Temple and Schur bounds for V₅ as a ring of 5 with second-neighbour bonds

Sites 1, 3, 4 are V³⁺ (s = 1); sites 2, 5 are V⁴⁺ (s = 1/2). H = Σ J Sᵢ·Sⱼ over 10 bonds (model values, cm⁻¹):
J = 60 on 2–5
J = 40 on 1–2, 1–5, 2–4, 3–5, 4–5
J = 36 on 2–3
J = −10 on 1–3, 1–4, 3–4
Bound E(S), the lowest energy of total spin S, and find the ground state's spin.

Bounds are rounded outwards (lower ones down, upper ones up), and the squared elements w and the terms of Schur's sum are rounded up. Errors and differences come from the printed numbers.

With S(…) summing spins, H is H₀ = −10 S₁·S₄ − 10 S(1,4)·S₃ + 60 S₂·S₅ + 40 S(1,3,4)·S(2,5) plus V = −4 S₂·S₃. If S(1,4), S(1,3,4) and S(2,5) have spins a, b and c, H₀ has Kambe's levels ε = −25 b(b+1) + 10 c(c+1) + 20 S(S+1) − 15. Also −4 S₂·S₃ ≥ −4×(1/2)×1 = −2.

By Weyl, a sector's nth level is at least its nth ε − 2; ρ is this bound for n = 2. Its first Kambe state has ⟨H⟩ = η ≥ E, where each bond of V adds J × projection factors × the dot product of the groups it joins. V's squared elements w to other states follow from 6j symbols, and only nonzero ones are listed. Temple gives E ≥ η − Σw/(ρ − η) if η < ρ. The Schur complement gives E ≥ L if L < ρ and Σ w/(ε − 2 − L) ≤ η − L.

S = 2, 8 multiplets: (a, b, c) = (2, 3, 1) at ε = −175, (1, 2, 0) at −45, (2, 2, 0) at −45, (1, 2, 1) at −25, …
  η = −175 − 4×(1/2)×(1/3)×(−4) = −517/3, between −172.3333334 and −172.3333333, and ρ = −47.
  To (2, 2, 0) at −45: w = 4²×7/30 < 3.73334
  To (2, 2, 1) at −25: w = 4²×7/45 < 2.48889
  Temple: E ≥ −172.3333334 − 6.22223/125.3333333 ≥ −172.3830.
  Schur: L = −172.38023 works, as 3.73334/125.38023 + 2.48889/145.38023 ≤ 0.0297762 + 0.0171199 = 0.0468961 ≤ 0.0468966.

S = 1, 9 multiplets: (a, b, c) = (1, 2, 1) at ε = −105, (2, 2, 1) at −105, (0, 1, 0) at −25, (1, 1, 0) at −25, …
  η = −105 − 4×(1/2)×(1/2)×(−3) = −102. The lowest ε is degenerate, so Weyl's E ≥ −107 stands.

Diagonalization certifies −172.379758 ≤ E(2) ≤ −172.379757. Errors from that upper end, relative to η − E ≈ −172.3333333 + 172.379757 = 0.0464237, with Schur and Ritz keeping the lowest Kambe states exactly:
  Weyl: ≥ −177 (9952%)
  Temple: ≥ −172.3830 (7.0%)
  1 state: ≥ −172.38023 (1.0%), ≤ −172.3333333 (100%)
  3 states: ≥ −172.38004 (0.61%), ≤ −172.3626 (37%)
  5 states: ≥ −172.379758 (<0.01%), ≤ −172.379757 (<0.01%)
Second-order perturbation theory, −172.3333333 − 3.73334/130 − 2.48889/150 ≈ −172.3786, is too high by 2.5% of η − E.

For other spins Weyl gives E(3) ≥ −77 from (2, 3, 0), E(0) ≥ −47 from (0, 1, 1), E(4) ≥ 103 from (2, 3, 1). So S = 2 is lowest, by between −107 + 172.379757 = 65.379757 and −102 + 172.379758 = 70.379758 cm⁻¹.